Weighted cluster bounds for the Hubbard model on the dimerized chain at n = 1

Spin-½ electrons move on an infinite one-dimensional lattice with sites A and B in each cell. Each cell's bonds, with the far end's cell offset in brackets, are of two types:
  α (strong): A–B, with t = 1
  β (weak): B–A(1), with t = 0.8
Each site has two bonds.

  H = −Σ_bonds t T_ij + Σ_sites (U/2) q_i²,

with T_ij = Σ_σ (c†_iσ c_jσ + h.c.) and q_i = n_i − 1. Here U = 5. There is n = 1 electron per site, and e is the ground-state energy per site. How well do clusters of 2 to 8 sites, and stars, bound e from below?

Bounds are rounded outwards (lower ones down, upper ones up), and levels are rounded down unless marked “about”. Unless stated otherwise, gaps and percentages come from the printed numbers.

Single bonds. Sharing each site's terms equally among its bonds writes H as a sum of two-site operators h.
  α, 1 per cell: h = −T_12 + 1.25(q_1² + q_2²). Its covalent and even ionic singlets form [[0, −2], [−2, 2.5]]. With N = 0 to 4 electrons the lowest levels are 2.5, 0.25, 1.25 − 0.25√89 ≥ −1.1085, 0.25 and 2.5.
  β, 1 per cell: h = −0.8 T_12 + 1.25(q_1² + q_2²). Its covalent and even ionic singlets form [[0, −1.6], [−1.6, 2.5]]. The levels are 2.5, 0.45, 1.25 − 0.05√1649 ≥ −0.7804, 0.45 and 2.5.
The minima add, so e ≥ [−1.1085 − 0.7804]/2 ≥ −0.9445.

Stars. Give each site its own terms and half of each of its bonds. Its neighbours then enter through a single orbital 2, with hopping ½√(Σt²).
  Σt² = 1² + 0.8², so h = −√0.41 T_12 + 2.5 q_1², with lowest levels 2.5, 1.25 − 0.05√789 ≥ −0.1545, 1.25 − 0.05√1281 ≥ −0.5396, 1.25 − 0.05√789 ≥ −0.1545 and 2.5 for N = 0 to 4.
So e ≥ 2 × (−0.5396)/2 = −0.5396.

Upper bounds come from trial states. Uncorrelated sites, filled at random so as to minimize just the on-site terms, have energy 0. A Hartree–Fock state (local spins up to 0.44, hardly any net spin) gives e ≤ −0.31779. Matrix-product states of bond dimension 16 and 40 give e ≤ −0.42741 and −0.42750. A gap is the distance from a lower bound to −0.42750, relative to the energy 0.42750 gained over the uncorrelated sites.

Anderson's clusters. Averaging a ground state over the lattice's symmetries keeps its energy and gives equivalent terms equal means. All sites are equivalent. So if a cluster operator h has the same total coefficient, for each type of term, as one cell of H, then 2e = ⟨h⟩, which is at least the lowest level λ of h over all sectors of particle number and Sᶻ. Particle–hole symmetry makes a chemical potential unnecessary. A cluster's means refer to the lowest state of h, or to a mixture if there are several. The table gives the lower bound on e when each total is shared equally, and when the shares are optimized. Sites are named by position, so B1 is site B of cell 1.
row | sites | bonds | largest sector | equal weights | optimized | gap | seconds
(a) | A0 B0 A1 | 1α 1β | 9 | −0.59905 | −0.51460 | 20% | <0.1
(b) | A0 B0 A1 B1 | 2α 1β | 36 | −0.55253 | −0.48245 | 13% | <0.1
(c) | A0 B0 A1 B1 A2 | 2α 2β | 100 | −0.51944 | −0.44317 | 3.7% | 0.1
(d) | A0 B0 A1 B1 A2 B2 | 3α 2β | 400 | −0.48907 | −0.43928 | 2.8% | 0.3
(e) | A0 B0 A1 B1 A2 B2 A3 | 3α 3β | 1225 | −0.48995 | −0.43146 | 0.93% | 2
(f) | A0 B0 A1 B1 A2 B2 A3 B3 | 4α 3β | 4900 | −0.46714 | −0.43086 | 0.79% | 9
With equal weights (e) loses to some smaller cluster. Optimized, (c) with 5 sites beats every equal-weight row.

Number the sites as listed, from 1. Row (a) has bonds α 12, β 23. Its optimized weights round to
  h = −T_12 − 0.8 T_23 + 0.92 q_1² + 4.19 q_2² − 0.11 q_3².
With 0, 1, 2, … electrons the lowest levels are about 5.00, 0.40, −1.028, −1.029, −1.028, 0.40, 5.00. The proved minimum gives e ≥ −1.02921/2 ≥ −0.51461. A separate certificate, not shown, has less rounded coefficients, and its own minimum over all particle numbers gives −0.51460.

Row (c) has bonds α 12 34, β 23 45. Its optimized weights round to
  h = −0.25 T_12 − 0.75 T_34 − 0.52 T_23 − 0.28 T_45 + 0.1 q_1² + 1.15 q_2² + 2.08 q_3² + 1.69 q_4² − 0.02 q_5².
The levels are about 5.00, 2.22, 0.36, −0.67, −0.888, −0.886, −0.888, −0.67, 0.36, 2.22, 5.00. The proved minimum gives e ≥ −0.88810/2 = −0.44405. A separate certificate with less rounded coefficients gives −0.44317.

Row (d) has bonds α 12 34 56, β 23 45. Its optimized weights round to
  h = −0.26(T_12 + T_56)/2 − 0.74 T_34 − 0.8(T_23 + T_45)/2 + 0.02(q_1² + q_6²)/2 + 1.32(q_2² + q_5²)/2 + 3.66(q_3² + q_4²)/2.
The levels are about 5.00, 2.35, 0.56, −0.18, −0.78, −0.83, −0.879, −0.83, −0.78, −0.18, 0.56, 2.35, 5.00. The proved minimum gives e ≥ −0.87856/2 = −0.43928.

Row (e) has bonds α 12 34 56, β 23 45 67. In its certificate, h is the sum over rows of the coefficient times the average of the operators.
operators | equal share | mean at equal shares (uncertified) | optimized coefficient, rounded
T_ij on α bonds, total −1:
  T_12 | 1/3 | 1.31 | −0.066
  T_34 | 1/3 | 1.24 | −0.516
  T_56 | 1/3 | 1.11 | −0.418
T_ij on β bonds, total −0.8:
  T_23 | 1/3 | 0.50 | −0.238
  T_45 | 1/3 | 0.56 | −0.418
  T_67 | 1/3 | 0.77 | −0.144
q_i², total 5:
  q_1² | 1/7 | 0.14 | 0.001
  q_2² | 1/7 | 0.16 | 0.335
  q_3² | 1/7 | 0.16 | 1.149
  q_4² | 1/7 | 0.17 | 1.427
  q_5² | 1/7 | 0.15 | 1.242
  q_6² | 1/7 | 0.17 | 0.853
  q_7² | 1/7 | 0.07 | −0.007
The levels are about 5.00, 2.98, 1.39, 0.31, −0.50, −0.829, −0.863, −0.863, −0.863, −0.829, −0.50, 0.31, 1.39, 2.98, 5.00. The proved minimum gives e ≥ −0.86319/2 ≥ −0.43160. A separate certificate with less rounded coefficients gives −0.43146. Equal weights let ⟨T_67⟩ exceed ⟨T_23⟩ by 0.27, and the optimum brings both to about 0.51.

Reweighting (e) gains 0.05849, or 94% of its gap at equal weights. By the unrounded bounds of separate runs, reweighting only q_i² gives 49% of that gain and only T_ij gives 5%.

The gap 0.00396 of (e) splits among the terms of H by the difference of their uncertified means:
term | coefficient per site | mean in the bound | in the best trial state | part of the gap
T_ij on α bonds | −0.5 | 1.14675 | 1.16806 | −0.01066
T_ij on β bonds | −0.4 | 0.51405 | 0.45452 | 0.02381
q_i² | 2.5 | 0.13902 | 0.13533 | −0.00923
These approximate parts add up to 0.00392.

Result: −0.43086 ≤ e ≤ −0.42750, a gap of 0.79%. The lower bound comes from row (f), by a separate certificate that is not shown. The best mean-field energy found, −0.31779, is too high by 0.10971 to 0.11307.